Building the Kantorovich potential of three electrons on 8 sites of a triangular lattice

A finite lattice model has three electrons, at most two per site. Along two unit vectors at 60°, the sites are A (2,0), B (3,0), C (2,1), D (3,1), E (0,2), F (1,2), G (2,2), H (0,3):

    A B
     C D
  E F G
   H

The gate-screened pair energy 100(1/r − 1/√(r² + 4)) is rounded to w = 55, 20, 15, 8, 6 at squared distances r² = 1, 3, 4, 7, 9. A pair on one site has w = 80. The mean occupations are ρ = A 0.4, B 0.1, C 0.5, D 0.5, E 0.2, F 0.4, G 0.6, H 0.3. A plan is a mixture of configurations (lists of occupied sites) with these means, and V is the least mean repulsion of any plan. No quantum state with these occupations has less.

The pair energies are
   A  B  C  D  E  F  G  H
A 80 55 55 20 15 20 15  8
B    80 55 55  8 15 20  6
C       80 55 20 55 55 15
D          80  8 20 55  8
E             80 55 15 55
F                80 55 55
G                   80 20
H                      80

Given any potential u on the sites, call a configuration's repulsion minus its sum of u its net energy. If c is the lowest of the 112 net energies, averaging gives V ≥ c + Σ u_i ρ_i. Start from the Hartree potential Σ_j w_ij ρ_j, rounded: u = A 97, B 106, C 159, D 126, E 84, F 140, G 142, H 84. The lowest is ADF, with c = 60 − 97 − 126 − 140 = −303, so V ≥ −303 + 375.1 = 72.1.

If every lowest configuration has at most k electrons in a set S, but ρ(S) > k, raising u on S by δ gains δ(ρ(S) − k), until a fuller configuration ties. Each step scans many sets for an S with a large gain. It lists the configurations that are lowest, then one that ties with them soonest and its present net energy.
1. S = CDG has ρ = 1.6 but gets 1 from ADF. CDF has 2 there, at 130 − 159 − 126 − 140 = −295, so δ = 8. Now u = (97, 106, 167, 134, 84, 140, 150, 84), c = −311, V ≥ 76.9.
2. S = DG has ρ = 1.1 but gets 1 from ADF, CDF, CEG, CGH. DFG has 2 there, at 130 − 134 − 140 − 150 = −294, so δ = 17. Now u = (97, 106, 167, 151, 84, 140, 167, 84), c = −328, V ≥ 78.6.
3. S = B has ρ = 0.1 but gets none from ADF, CDF, CEG, CGH, DFG. BFG has 1 there, at 90 − 106 − 140 − 167 = −323, so δ = 5. Now u = (97, 111, 167, 151, 84, 140, 167, 84), c = −328, V ≥ 79.1.
4. S = BDEH has ρ = 1.1 but gets 1 from ADF, BFG, CDF, CEG, CGH, DFG. CDH has 2 there, at 78 − 167 − 151 − 84 = −324, so δ = 4. Now u = (97, 115, 167, 155, 88, 140, 167, 88), c = −332, V ≥ 79.5.
5. S = ABCDG has ρ = 2.1 but gets 2 from ADF, BFG, CDF, CDH, CEG, CGH, DEG, DFG. ADG has 3 there, at 90 − 97 − 155 − 167 = −329, so δ = 3. Now u = (100, 118, 170, 158, 88, 140, 170, 88), c = −338, V ≥ 79.8.

The lowest configurations can now be mixed into ρ, and such a plan attains the bound:
probability | configuration | repulsion | sum of u
0.4 | ADF | 20 + 20 + 20 = 60 | 398
0.2 | CEG | 20 + 55 + 15 = 90 | 428
0.2 | CGH | 55 + 15 + 20 = 90 | 428
0.1 | BGG | 20 + 20 + 80 = 120 | 458
0.1 | CDH | 55 + 15 + 8 = 78 | 416
Hence V = 0.4·60 + 0.2·90 + 0.2·90 + 0.1·120 + 0.1·78 = 79.8, which is 107.7 below the mean field, ½Σ_ij w_ij ρ_i ρ_j = 187.5. Relative to that 107.7, the gap was 7.1% initially, 2.7% after step 1, 0.65% after step 3 and 0.28% after step 4.

An error in the potential leaves the bound valid, at this price:
change | a lowest configuration | change in c | change in Σ u_i ρ_i | loss
u_G + 5 | BGG | −10 | 3 | 7
u_G − 5 | ADF | 0 | −3 | 3
u_D + 5 | DDF | −8 | 2.5 | 5.5
u_D − 5 | BFG | 0 | −2.5 | 2.5
u_F + 5 | ADF | −5 | 2 | 3
u_F − 5 | ADG | 0 | −2 | 2
u_E + 5 | CEG | −5 | 1 | 4
u_E − 5 | ADF | 0 | −1 | 1